Gap of a frustration-free condensate with 3 modes

N bosons with annihilators a, b, c have the Hamiltonian H/N, where H = B₁†B₁ + B₂†B₂ and
B₁ = ab − bc
B₂ = ac − b²
Bound the least nonzero level Δ as N → ∞.

All bounds are rounded outwards (lower ones down, upper ones up). The percentage width comes from the printed bounds.

H is a sum of positive terms hᵢⱼ, one for each pair of particles. On monomials in the creation operators it acts by differentiation, and is an integer matrix. Two particles: H = [[1,−1], [−1,1]] on ab,bc; H = [[1,−2], [−1,2]] on ac,b²; and H = 0 on any other pair. So a pair term has norm 3.

Upper bounds. A condensate φ on which every B vanishes has zero energy. Move one boson to an eigenvector of the weighted sum of ∇B∇Bᵀ/|φ|². That state is an eigenstate of H/N up to an error of order 1/√N, so each nonzero eigenvalue x is at least Δ. For example, by amplitudes a:b:c,
1:0:0 has [[0,0,0], [0,1,0], [0,0,1]], x(x − 1)² = 0, so Δ ≤ 1.
0:0:1 has [[1,0,0], [0,1,0], [0,0,0]], x(x − 1)² = 0, so Δ ≤ 1.
1:1:1 has [[2,−2,0], [−2,4,−2], [0,−2,2]]/3, x(3x − 2)(x − 2) = 0, so Δ ≤ 2/3.

Lower bounds. H² sums products of pair terms that coincide (≥ 0), share one particle (T) or are disjoint (R ≥ 0). If T + tR ≥ κH for n particles and some fixed t, averaging over the n-subsets of N particles gives T + tR(n − 3)/(N − 3) ≥ κH(N − 2)/(n − 2). For large N the left side is at most H², so Δ ≥ κ/(n − 2). For n = 3, κ is the least generalized eigenvalue away from the zero mode. On the classes of connected states on which H acts:
a²b,abc,b³,bc²: H = [[2,−1,0,0], [−2,3,−6,−2], [0,−1,6,0], [0,−1,0,2]], T = [[2,−3,6,2], [−6,12,−36,−6], [2,−6,24,2], [2,−3,6,2]], κ(κ² − 6κ + 6) = 0, κ = 0
a²c,ab²,ac²,b²c: H = [[2,−2,0,0], [−2,4,0,−2], [0,0,2,−2], [0,−2,−2,4]], T = [[2,−6,0,4], [−6,14,4,−12], [0,4,2,−6], [4,−12,−6,14]], (κ − 1)(κ² − 3κ − 6) = 0, κ = (3 − √33)/2
That proves nothing.
For n = 4, t = 1, κ is the least generalized eigenvalue away from the zero mode. On the classes of connected states on which H acts:
a³b,a²bc,ab³,abc²,b³c,bc³: H = [[3,−1,0,0,0,0], [−3,5,−6,−2,0,0], [0,−2,9,0,−3,0], [0,−2,0,5,−6,−3], [0,0,−3,−2,9,0], [0,0,0,−1,0,3]], T + R = [[6,−6,6,2,0,0], [−18,32,−66,−16,30,6], [6,−22,78,10,−48,0], [6,−16,30,32,−66,−18], [0,10,−48,−22,78,6], [0,2,0,−6,6,6]], (κ − 4)(κ² − 7κ + 8)(5κ² − 57κ + 8) = 0, κ = (57 − √3089)/10
a³c,a²b²,a²c²,ab²c,ac³,b⁴,b²c²: H = [[3,−2,0,0,0,0,0], [−3,6,0,−2,0,0,0], [0,0,4,−2,0,0,0], [0,−4,−4,7,0,−12,−4], [0,0,0,0,3,0,−2], [0,0,0,−1,0,12,0], [0,0,0,−2,−3,0,6]], T + R = [[6,−12,0,4,0,0,0], [−18,36,8,−22,0,24,8], [0,8,12,−16,0,24,8], [12,−44,−32,68,12,−192,−44], [0,0,0,4,6,0,−12], [0,4,4,−16,0,120,4], [0,8,8,−22,−18,24,36]], (κ² − 4κ − 4)(κ⁴ − 21κ³ + 124κ² − 176κ − 40) = 0, κ = 2 − 2√2
That proves nothing.

Lower bounds on Δ as n grows. Knabe's version uses only the n-particle gap ε and the pair term's norm, and the other columns are κ/(n − 2):
n | largest matrix | gap ε of H ≥ | Knabe (ε − 3)/(n − 2) | t = 0 | t = 1 | t = 100 | seconds
3 | 4 | 1.171 | none | fails (≈ −1.4) | fails (≈ −1.4) | fails (≈ −1.4) | 0.01
4 | 7 | 1.627 | none | fails (≈ −0.65) | fails (≈ −0.41) | fails (≈ −0.41) | 0.01
5 | 10 | 2.123 | none | fails (≈ −0.24) | fails (≈ −0.090) | 0.0832 | 0.01
7 | 18 | 3.261 | 0.0522 | 0.0292 | 0.192 | 0.524 | 0.02
10 | 34 | 5.275 | 0.284 | 0.144 | 0.387 | 0.654 | 0.03
15 | 70 | 8.771 | 0.443 | 0.203 | 0.515 | 0.6635 | 0.05
25 | 180 | 15.5 | 25/46 | 0.228 | 0.585 | 0.6650 | 0.2

So 0.6650 ≤ Δ ≤ 2/3, a width of 0.25% of the upper bound. A worst state (uncertified) at n = 25, t = 100 has mean composition 34:32:34%, against 33:33:33% (100% in all before rounding) for the best condensate above.